Exactly solvable pieces for the SU(3) Heisenberg model on a modulated triangular lattice, J = (1, 1/2, 3/4)

SU(3) spins, each with three colours, sit on an infinite triangular lattice with a periodic pattern of couplings. Its 2D cell has two sites (A1, A2), and A2(0,1) is A2 shifted by (0,1) cells. Each cell's six bonds form three symmetry classes:
class 1, J₁ = 1: A1–A2, A1–A2(0,1) (making chains)
class 2, J₂ = 1/2: A1–A1(1,0), A2–A2(1,0) (making chains)
class 3, J₃ = 3/4: A1–A2(−1,0), A1–A2(−1,1) (making chains)
H = Σ J Pᵢⱼ counts each bond once, and Pᵢⱼ swaps two sites' colours. Bound the ground-state energy per site, e.

Decimal bounds are rounded outwards (lower ones down, upper ones up). Gaps and percentages come from the printed numbers.

Let pₖ be the mean of ⟨P⟩ over class k. The classes have 1, 1 and 1 bonds per site, so e = p₁ + (1/2)p₂ + (3/4)p₃. An operator inequality on a small piece, averaged over its symmetry copies, constrains p₁, p₂ and p₃ in any state. Minimizing e under such constraints gives a lower bound. A piece's sites are numbered as listed. The sum C of all swaps within a set equals Σ (column − row) over the boxes of its Young diagram, which has at most three rows, and subsets' diagrams combine by the Littlewood–Richardson rule. Diagrams are given by row lengths, in the order of the C terms.

Single bonds allow −1 ≤ p₁, p₂, p₃ ≤ 1, so e ≥ −9/4, with the optimum p = (−1, −1, −1).

Stars.
(a) On the four-arm star {A1, A2, A1(1,0), A1(−1,0), A2(0,1)}, P₁₂+P₁₃+P₁₄+P₁₅ = C(1…5) − C(2…5) has minimum −2, at [2,2,1] [2,2] (C = −2, 0) and [3,1,1] [3,1] (C = 0, 2), and next −1, at [4,1] [4] (C = 5, 6). Its bonds 1–2, 1–5 (class 1) and 1–3, 1–4 (class 2) give 2p₁ + 2p₂ ≥ −2, which the last optimum's −4 violates.
(b) The four-arm star {A1, A2, A2(−1,0), A2(0,1), A2(−1,1)} has the levels of (a). Its bonds 1–2, 1–4 (class 1) and 1–3, 1–5 (class 3) give 2p₁ + 2p₃ ≥ −2, which the last optimum's −4 violates.
(c) On the six-arm star {A1, A2, A1(1,0), A1(−1,0), A2(−1,0), A2(0,1), A2(−1,1)}, P₁₂+P₁₃+P₁₄+P₁₅+P₁₆+P₁₇ = C(1…7) − C(2…7) has minimum −2, at [3,3,1] [3,3] (C = 1, 3), [4,2,1] [4,2] (C = 3, 5) and [5,1,1] [5,1] (C = 7, 9), and next −1. Its bonds 1–2, 1–6 (class 1), 1–3, 1–4 (class 2) and 1–5, 1–7 (class 3) give 2p₁ + 2p₂ + 2p₃ ≥ −2, which the last optimum's −6 violates.
By (a), (b) and (c), e = (1/8)(2p₁ + 2p₂) + (1/4)(2p₁ + 2p₃) + (1/8)(2p₁ + 2p₂ + 2p₃) ≥ −1/4 − 1/2 − 1/4 = −1, now at p = (−1, 0, 0).

Simplices gain nothing, as p = (−1, 0, 0) still satisfies the one inequality kept for these pieces: p₁ + p₂ + p₃ ≥ −3, from equal weights on the triangle {A1, A2, A2(−1,0)}.

Complete multipartite pieces.
(d) On the square {A1, A2, A1(1,0), A2(−1,0)} (opposite corners first), P₁₃+P₁₄+P₂₃+P₂₄ = C(1…4) − C(3,4) − C(1,2) has minimum −2, at [2,1,1] [2] [1,1] (C = −2, 1, −1) and [2,2] [2] [2] (C = 0, 1, 1), up to swapping like groups of sites, and next 0, for example at [2,1,1] [1,1] [1,1] (C = −2, −1, −1). Its bonds 1–3, 2–4 (class 2) and 1–4, 2–3 (class 3) give 2p₂ + 2p₃ ≥ −2, which the last optimum's 0 satisfies.
They gain nothing, as p = (−1, 0, 0) still satisfies all 3 inequalities kept for these pieces. The others are 2p₁ + 2p₃ ≥ −2, from equal weights on the square {A1, A1(1,0), A2, A2(0,1)} (opposite corners first); and 2p₁ + 2p₂ ≥ −2, from equal weights on the square {A1, A2(1,0), A2, A1(1,0)} (opposite corners first).

Pieces with weighted inner bonds.
(e) On the 7-site piece {A1, A2, A1(1,0), A2(0,1), A1(−1,0), A2(−1,0), A2(−1,1)}, P₁₂+P₁₃+P₁₄+P₁₅+P₁₆+P₁₇+P₅₆+P₅₇ = C(1…7) − C(2…7) + C(5…7) − C(6,7) has minimum −3, at [3,2,2] [3,2,1] [1³] [1,1] (C = −1, 0, −3, −1), [3,3,1] [3,3] [2,1] [2] (C = 1, 3, 0, 1), [4,2,1] [4,2] [2,1] [2] (C = 3, 5, 0, 1) and others, and next −2. Its bonds 1–2, 1–4, 5–6, 5–7 (class 1), 1–3, 1–5 (class 2) and 1–6, 1–7 (class 3) give 4p₁ + 2p₂ + 2p₃ ≥ −3, which the last optimum's −4 violates.
By (b), (c) and (e), e = (1/8)(2p₁ + 2p₃) + (1/8)(2p₁ + 2p₂ + 2p₃) + (1/8)(4p₁ + 2p₂ + 2p₃) ≥ −1/4 − 1/4 − 3/8 = −7/8, now at p = (−1/2, 0, −1/2).

Trial states give upper bounds.
A group of n sites, antisymmetrized in n colours, has P = −1 inside. Between groups of n and m sites with s colours in common, ⟨P⟩ = s/(nm).
Colour {A1, A2} with 1,2, {A1(0,1), A2(0,1)} with 1,3 and {A1(0,2), A2(0,2)} with 2,3, and repeat by (2,−1) and (1,1). Then p₁ = (3 × (−1) + 3 × 1/4)/6 = −3/8, p₂ = 1/4 and p₃ = 1/4, so e ≤ −1/16 = −0.0625.
Colour {A1, A1(−1,0), A2(−1,0)} with 1,2,3 and {A2, A1(1,0), A2(1,0)} with 1,2,3, and repeat by (2,−1) and (1,1). Then p₁ = (2 × (−1) + 4 × 1/3)/6 = −1/9, p₂ = (2 × (−1) + 4 × 1/3)/6 = −1/9 and p₃ = (2 × (−1) + 4 × 1/3)/6 = −1/9, so e ≤ −1/4 = −0.25.
Random colours have e = 3/4, and the second state gains 1 on that.

Each row keeps the pieces above it, except in the last column. Gaps run from the exact fractions above to the −1/4 of the second state, relative to that gain.
pieces added | inequalities kept for these pieces (the strongest for each left side) | e ≥ | gap | e ≥ from these and single bonds
single bonds | 6 | −2.2500 | 200% | −2.2500
stars | 16 | −1.0000 | 75% | −1.0000
simplices | 1 | −1.0000 | 75% | −2.2500
complete multipartite pieces | 3 | −1.0000 | 75% | −1.1250
pieces with weighted inner bonds | 66 | −0.8750 | 63% | −0.9063
The last column also rests on:
  5p₁ + p₂ + 2p₃ ≥ −4, from weights 2 (3–4, 3–5) and 1 (1–2, 1–3, 1–4, 1–5) on the 5-site piece {A1, A2, A1(−1,0), A2(−1,0), A2(−1,1)}
  2p₁ + 2p₂ + 4p₃ ≥ −3, from weights 1 (1–2, 1–3, 1–4, 1–5, 1–6, 1–7, 5–6, 5–7) on the 7-site piece {A1, A1(−1,0), A2(−1,0), A2(−1,1), A1(1,0), A2, A2(0,1)}
  for complete multipartite pieces, e = (1/16)(2p₂ + 2p₃) + (5/16)(2p₁ + 2p₃) + (3/16)(2p₁ + 2p₂) ≥ −1/8 − 5/8 − 3/8 = −9/8
  for pieces with weighted inner bonds, e = (1/16)(5p₁ + p₂ + 2p₃) + (3/32)(2p₁ + 2p₂ + 4p₃) + (1/8)(4p₁ + 2p₂ + 2p₃) ≥ −1/4 − 9/32 − 3/8 = −29/32
Of the inequalities kept in all rows together, 76 aren't printed above, as no bound in the table needs them.

So −0.8750 ≤ e ≤ −0.2500. The second state leaves slack 14/9 in (b), 4/3 in (c) and 19/9 in (e). Multiplied by 1/8, 1/8 and 1/8, that is 31%, 27% and 42% of the gap of 5/8. With e ≤ −1/4, single bonds and the lettered inequalities force p₁ ≤ 0.500.

Varying J₂ alone also uses:
  5p₁ + p₂ + 2p₃ ≥ −4, as above
The bound is then a broken line:
J₂ | optimal p | e ≥
0 to 1/12 | (−1, 1, 0) | −1 + J₂
1/12 to 1/4 | (−3/4, 1/4, −1/4) | −15/16 + (1/4)J₂
1/4 to 3/4 | (−1/2, 0, −1/2) | −7/8
3/4 to 1 | (−1/2, −1/2, 0) | −1/2 − (1/2)J₂
1 to 2 | (0, −1, 0) | −J₂